Free fermions in disguise: an open chain of six spins with multi-spin terms

Each site has a spin ½ with Pauli matrices X, Y, Z, and a string is a product of these. Enclose the lowest eigenvalue E₀ of
  (a) H = −2X₁ − Z₁X₂ − 2Z₁Z₂X₃ − 2Z₂Z₃X₄ − Z₃Z₄X₅ − 2Z₃Z₄Z₅X₆
  (b) H = −X₁ − Z₁X₂ − 2Z₁Z₂X₃ − Z₂Z₃X₄ − 2Z₃Z₄X₅ − Z₃Z₄Z₅X₆
  (c) H = −X₁ − 2Z₁X₂ − Z₁Z₂X₃ − 2Z₂Z₃X₄ − 2Z₃Z₄X₅ − 2Z₃Z₄Z₅X₆
  (d) H = −2X₁ − 2Z₁X₂ − 2Z₁Z₂X₃ − 2Z₂Z₃X₄ − 3Z₃Z₄X₅ − 2Z₃Z₄Z₅X₆

Bounds, including intermediate ones, are rounded outwards (lower ones down, upper ones up), and the gap to the next level is rounded down. Percentages come from the rounded numbers as printed.

(a) A sum Σ aP of mutually anticommuting strings squares to Σ a², so it is at least −√(Σ a²). Splitting the terms into such groups,
  −2X₁ − Z₁X₂ ≥ −√(4 + 1) = −√5
  −2Z₁Z₂X₃ − 2Z₂Z₃X₄ − Z₃Z₄X₅ − 2Z₃Z₄Z₅X₆ ≥ −√(4 + 4 + 1 + 4) = −√13
and E₀ ≥ −√5 − √13 ≥ −5.8417.

Among earlier terms, the j-th anticommutes with just those from number k on, where k = 1, 1, 2, 3, 3 for j = 2 to 6. As k never falls, the anticommutation graph is a unit interval graph, with no claw and no chordless cycle beyond triangles. By the theorem of Fendley and of Elman, Chapman and Flammia, the levels are then all the sums Σ ±ε, where the 1/ε² are the roots of Q(u), the sum over commuting subsets of terms of Π(−u·coefficient²). Let Qⱼ be Q for the first j terms. A subset either omits the j-th term or omits its neighbours. From Q₀ = 1,
  Q₁ = Q₀ − 4uQ₀ = 1 − 4u
  Q₂ = Q₁ − uQ₀ = 1 − 5u
  Q₃ = Q₂ − 4uQ₀ = 1 − 9u
  Q₄ = Q₃ − 4uQ₁ = 1 − 13u + 16u²
  Q₅ = Q₄ − uQ₂ = 1 − 14u + 21u²
  Q₆ = Q₅ − 4uQ₂ = 1 − 18u + 41u²
So x = ε² is a root of x² − 18x + 41:
  ε² = 9 − 2√10, so 1.635 < ε < 1.636
  ε² = 9 + 2√10, so 3.914 < ε < 3.915

Hence E₀ ≥ −1.636 − 3.915 = −5.551 and E₀ ≤ −5.549, with a gap of at least 3.27 to the next distinct level. Numerically (uncertified) E₀ ≈ −5.5503, so the first bound was 5.3% too low.

(b) Grouping the terms,
  −X₁ − Z₁X₂ ≥ −√(1 + 1) = −√2
  −2Z₁Z₂X₃ − Z₂Z₃X₄ − 2Z₃Z₄X₅ − Z₃Z₄Z₅X₆ ≥ −√(4 + 1 + 4 + 1) = −√10
and E₀ ≥ −√2 − √10 ≥ −4.5765.

From Q₀ = 1,
  Q₁ = Q₀ − uQ₀ = 1 − u
  Q₂ = Q₁ − uQ₀ = 1 − 2u
  Q₃ = Q₂ − 4uQ₀ = 1 − 6u
  Q₄ = Q₃ − uQ₁ = 1 − 7u + u²
  Q₅ = Q₄ − 4uQ₂ = 1 − 11u + 9u²
  Q₆ = Q₅ − uQ₂ = 1 − 12u + 11u²
So x = ε² is a root of x² − 12x + 11 = (x − 11)(x − 1):
  ε² = 11, so ε = √11
  ε² = 1, so ε = 1

Hence E₀ = −1 − √11 ≈ −4.3166, with a gap of at least 2 to the next distinct level. Numerically E₀ ≈ −4.3166, so the first bound was 6.0% too low.

(c) Grouping the terms,
  −X₁ − 2Z₁X₂ ≥ −√(1 + 4) = −√5
  −Z₁Z₂X₃ − 2Z₂Z₃X₄ − 2Z₃Z₄X₅ − 2Z₃Z₄Z₅X₆ ≥ −√(1 + 4 + 4 + 4) = −√13
and E₀ ≥ −√5 − √13 ≥ −5.8417.

From Q₀ = 1,
  Q₁ = Q₀ − uQ₀ = 1 − u
  Q₂ = Q₁ − 4uQ₀ = 1 − 5u
  Q₃ = Q₂ − uQ₀ = 1 − 6u
  Q₄ = Q₃ − 4uQ₁ = 1 − 10u + 4u²
  Q₅ = Q₄ − 4uQ₂ = 1 − 14u + 24u²
  Q₆ = Q₅ − 4uQ₂ = 1 − 18u + 44u²
So x = ε² is a root of x² − 18x + 44:
  ε² = 9 − √37, so 1.707 < ε < 1.708
  ε² = 9 + √37, so 3.883 < ε < 3.884

Hence E₀ ≥ −1.708 − 3.884 = −5.592 and E₀ ≤ −5.590, with a gap of at least 3.414 to the next distinct level. Numerically E₀ ≈ −5.5916, so the first bound was 4.5% too low.

(d) Grouping the terms,
  −2X₁ − 2Z₁X₂ ≥ −√(4 + 4) = −2√2
  −2Z₁Z₂X₃ − 2Z₂Z₃X₄ − 3Z₃Z₄X₅ − 2Z₃Z₄Z₅X₆ ≥ −√(4 + 4 + 9 + 4) = −√21
and E₀ ≥ −2√2 − √21 ≥ −7.4111.

From Q₀ = 1,
  Q₁ = Q₀ − 4uQ₀ = 1 − 4u
  Q₂ = Q₁ − 4uQ₀ = 1 − 8u
  Q₃ = Q₂ − 4uQ₀ = 1 − 12u
  Q₄ = Q₃ − 4uQ₁ = 1 − 16u + 16u²
  Q₅ = Q₄ − 9uQ₂ = 1 − 25u + 88u²
  Q₆ = Q₅ − 4uQ₂ = 1 − 29u + 120u²
So x = ε² is a root of x² − 29x + 120 = (x − 24)(x − 5):
  ε² = 24, so ε = 2√6
  ε² = 5, so ε = √5

Hence E₀ = −√5 − 2√6 ≈ −7.1350, with a gap of at least 4.472 to the next distinct level. Numerically E₀ ≈ −7.1350, so the first bound was 3.9% too low.